The saturation field of the Kondo lattice model on a two-dimensional net with triangles, pentagons and three sites per cell

Spin-½ electrons move on an infinite two-dimensional lattice with sites A, B and C in each cell. Each site i also has a localized spin ½, labelled i′. Each cell's bonds, with the far end's cell offset in brackets, are of five types:
  α: A–C, C–A(0,1)
  β: B–C, C–B(0,1)
  γ: B–A(1,0)
  δ: A–A(0,1)
  ζ: C–C(0,1)
Coordination numbers are 5 for A, 3 for B, and 6 for C.

  H = −Σ_bonds t T_ij + Σ_sites J_K S_i·S_i′,

with T_ij = Σ_σ (c†_iσ c_jσ + h.c.), n_i = n_i↑ + n_i↓ and S_i the spin at i. Here t = 1 and J_K = 4. There is n = 1 electron per site. A field adds −ω times the total Sᶻ. What is the least ω = ω_c at which the state with all spins up is a ground state?

Bounds are rounded outwards (lower ones down, upper ones up), and Lanczos's values of Δ up. Percentages come from the printed bounds.

A lower bound on ω_c. The polarized state cannot hop, and is an eigenstate of H with energy 1 per site. If one flipped spin changes H by Δ, a dilute gas of them wins for ω < −Δ. Apply 3 S⁻_A − S⁻_A′ + S⁻_B, summed over the cells R with phase exp(ik·R) at k = (π, π). Lanczos's recursion from this state has the diagonal elements −34/11, −414/407, ≈−2.9105, ≈−1.1398, ≈−2.7596 and squared couplings 1924/121, ≈15.236, ≈17.057, ≈12.109. Numbers marked ≈ are rounded from exact fractions, which the later steps use. Two vectors give Δ ≤ −6.1742, and further ones −7.6785, −8.5334 and −8.8677.
A larger basis has every configuration, up to translation, that H reaches in a few steps from a flip within one site. With 100 of them, the lowest Δ is about −8.099 at k = (0, 0), −8.519 at (0, π/2), −8.726 at (0, π), −8.884 at (2π/3, 2π/3), −8.418 at (π, 0), −8.803 at (π, π/2), −8.926 at (π, 2π/3) and −8.802 at (π, π). At k = (π, 2π/3), the best of 144 values scanned, the proved bounds are:
steps | configurations | ω_c is at least
1 | 20 | 7.1393
2 | 52 | 8.4371
3 | 100 | 8.9263
4 | 164 | 9.1830
6 | 340 | 9.4181
9 | 724 | 9.5457
10 | 884 | 9.5673
The flip can also fall apart. A hole at k = (π, 2π/3) changes H by at most −3.7320, and a distant down electron at k = (0, 0) by at most −5.9316, so ω_c ≥ 9.6636, which is better.

An upper bound. Spread the terms of one cell of H − ωSᶻ − μ Σ n_i over equivalent places in a cluster operator h, or in several (I, II, …). The whole is then a positive sum of symmetric copies of these, so if all spins up is lowest in each, it is an exact ground state. The table has the least ω for which this was proved, with each type of term's total shared equally and with the shares optimized. In equal sharing, each of several clusters counts once for every symmetric copy that it has per cell. Sites are named by position, so B10 is site B of cell (1,0).
row | sites | bonds | equal weights | optimized | excess over 9.6636 | seconds
(a) | A00 C00 A01; C00 B01 C01; B01 A10 A11 | 2α 1δ; 2β 1ζ; 1γ 1δ | 14.268 | 10.000 | 3.5% | 0.7
(b) | C00 B01 C01; A00 C00 A01; B00 C00 A10 | 2β 1ζ; 2α 1δ; 1β 1γ | 15.634 | 10.000 | 3.5% | 0.9
(c) | C00 A01 B01 C01; B01 A10 C10 A11 | 2α 2β 1ζ; 2α 1γ 1δ | 13.813 | 9.823 | 1.6% | 2
(d) | C00 B01 C01 A11; A00 C00 A01 C01 | 2β 1γ 1ζ; 3α 1δ 1ζ | 10.667 | 9.807 | 1.5% | 1

Row (d) is best, and equal weights reach only 10.667. Result: 9.6636 ≤ ω_c ≤ 9.807. So no larger complex can lie more than 0.1434 per flip below the best of the trial states. The upper bound comes from row (d), by a separate certificate that is not shown.